Deep tunnelling of CD₃ in 1-methylpyrrolidine

The CD₃ group of 1-methylpyrrolidine (SMILES CN1CCCC1), in one puckered conformation, turns about its C–N bond. In cm⁻¹, on 2π-periodic functions,

H = −2.85 d²/dφ² + V, V = 1498(1 − cos 3φ)/2 + 17(1 − cos 6φ)/2.

V was fitted to MP2/def2-TZVP energies along a relaxed scan, and F = 2.85 comes from the reduced moment of inertia; the rounded numbers define H.

The ground state, of energy E₀, has period 2π/3. The lowest level whose state gains a phase exp(2πi/3) over that angle lies higher by δ. Bound δ without subtracting two energies. All claims are about this model, not about experiment.

Bounds on E₀, δ and the integrals M and R are rounded outwards (lower ones down, upper ones up), but the tabulated q± and ψ± to the nearest. Ratios, percentages and bounds on δ come from the printed numbers.

Put θ = 3φ, let ψ be the ground state, and write M = ∫ψ² dθ and R = ∫ψ⁻² dθ over one period. Write the other state as fψ, with f(θ + 2π) = exp(2πi/3)f(θ). Then δ = min 25.65∫ψ²|f′|²/∫ψ²|f|². Over any period f changes by √3|f|, so by Cauchy–Schwarz 3|f|² ≤ R∫ψ²|f′|², and δ ≥ 76.95/(MR). Since 4·17 < 1498, V rises all the way from θ = 0 to π, and ψ falls. Now try f = 1 + (exp(2πi/3) − 1)t, with t(θ) = R⁻¹∫₀^θ ψ⁻². It has |f|² = 1 − 3t(1 − t), and ψ²t ≤ θ/R up to π, so ∫ψ²|f|² ≥ M − 3π²/R and δ ≤ 76.95/(MR − 3π²).

A rough E₀ is enough. With c = cos θ, exp(3.77c) has local energy 401.4391 − 652.2995c + 347.5609c² ≥ 95.3, which is Barta's lower bound. The state cos^14(θ/2) has ⟨c⟩ = 14/15 and energy 25.65·14²/108 + 1498/30 + 17·29/(15·16) ≈ 46.55 + 49.93 + 2.05. So 95.3 ≤ E₀ ≤ 98.6.

Start at the barrier top with ψ = 1, ψ′ = 0, and follow ψ″ = qψ, q = (V − E₀)/25.65, into the well. By Sturm's comparison a larger q makes ψ larger. On 4 steps of 45°, use q₊ = (max V − 95.3)/25.65 or q₋ = (min V − 98.6)/25.65, with values of ψ± at each step's end:

θ | V | q₋ | q₊ | ψ₋ | ψ₊
180° to 135° | 1498.0 to 1287.1 | 46.34 | 54.69 | 105 | 166
135° to 90° | 1287.1 to 766.0 | 26.02 | 46.46 | 6730 | 36700
90° to 45° | 766.0 to 227.9 | 5.040 | 26.15 | 63500 | 2370000
45° to 0° | 227.9 to 0.0 | −3.844 | 5.169 | held | 2.28×10⁷

The first entries are cosh(6.807π/4) and cosh(7.395π/4). ψ₋ is held constant from the step on which it would turn down, since the true ψ keeps rising. Integrating exactly, M ≤ 2∫ψ₊² ≤ 2.11×10¹⁴ and R ≤ 2∫ψ₋⁻² ≤ 0.294, which already proves δ ≥ 1.24×10⁻¹² cm⁻¹. The table refines the steps, and its starred rows use 98.376 ≤ E₀ ≤ 98.377, from 15 plane waves and a Schur complement.

steps | M | R | δ | upper/lower | time
4 | [7.97×10⁹, 2.11×10¹⁴] | [0.270, 0.294] | [1.24×10⁻¹², 3.58×10⁻⁸] | 29000 | 1 ms
20 | [9.23×10¹¹, 7.24×10¹²] | [0.2705, 0.2720] | [3.90×10⁻¹¹, 3.09×10⁻¹⁰] | 7.9 | 2 ms
100 | [2.07×10¹², 3.34×10¹²] | [0.27070, 0.27118] | [8.49×10⁻¹¹, 1.38×10⁻¹⁰] | 1.63 | 8 ms
500 | [2.43×10¹², 2.85×10¹²] | [0.27075, 0.27111] | [9.95×10⁻¹¹, 1.17×10⁻¹⁰] | 1.18 | 30 ms
2500 | [2.50×10¹², 2.77×10¹²] | [0.27076, 0.27110] | [1.02×10⁻¹⁰, 1.14×10⁻¹⁰] | 1.12 | 200 ms
2500* | [2.522×10¹², 2.563×10¹²] | [0.2710663, 0.2710724] | [1.107×10⁻¹⁰, 1.126×10⁻¹⁰] | 1.017 | 200 ms
20000* | [2.5395×10¹², 2.5447×10¹²] | [0.27106889, 0.27106974] | [1.1155×10⁻¹⁰, 1.1179×10⁻¹⁰] | 1.0022 | 1.3 s

At 2500 steps the rough E₀ accounts for 85% of ln(upper/lower). In the end E₀ is known to 0.001 cm⁻¹ and δ to 2.4×10⁻¹³, or 0.22% of itself; subtraction would need both levels to 15 digits (uncertified, it gives 1.1167×10⁻¹⁰). Half a tunnelling period of the CD₃ group in 1-methylpyrrolidine is about 0.15 s. Mathieu's deep-well formula 153.9·√(2/π)·s^(3/4)·exp(−4√s), with s = 1498/25.65 ≈ 58.4016 and the term 17(1 − cos 6φ)/2 ignored, gives 1.38×10⁻¹⁰, or 1.24 times the lower bound.

Gaps and ratios use the printed bounds unless stated. Intermediate decimals and uncertified values are each rounded from full precision. The final bounds are the row with 20000 steps, and the worked staircase is the first row.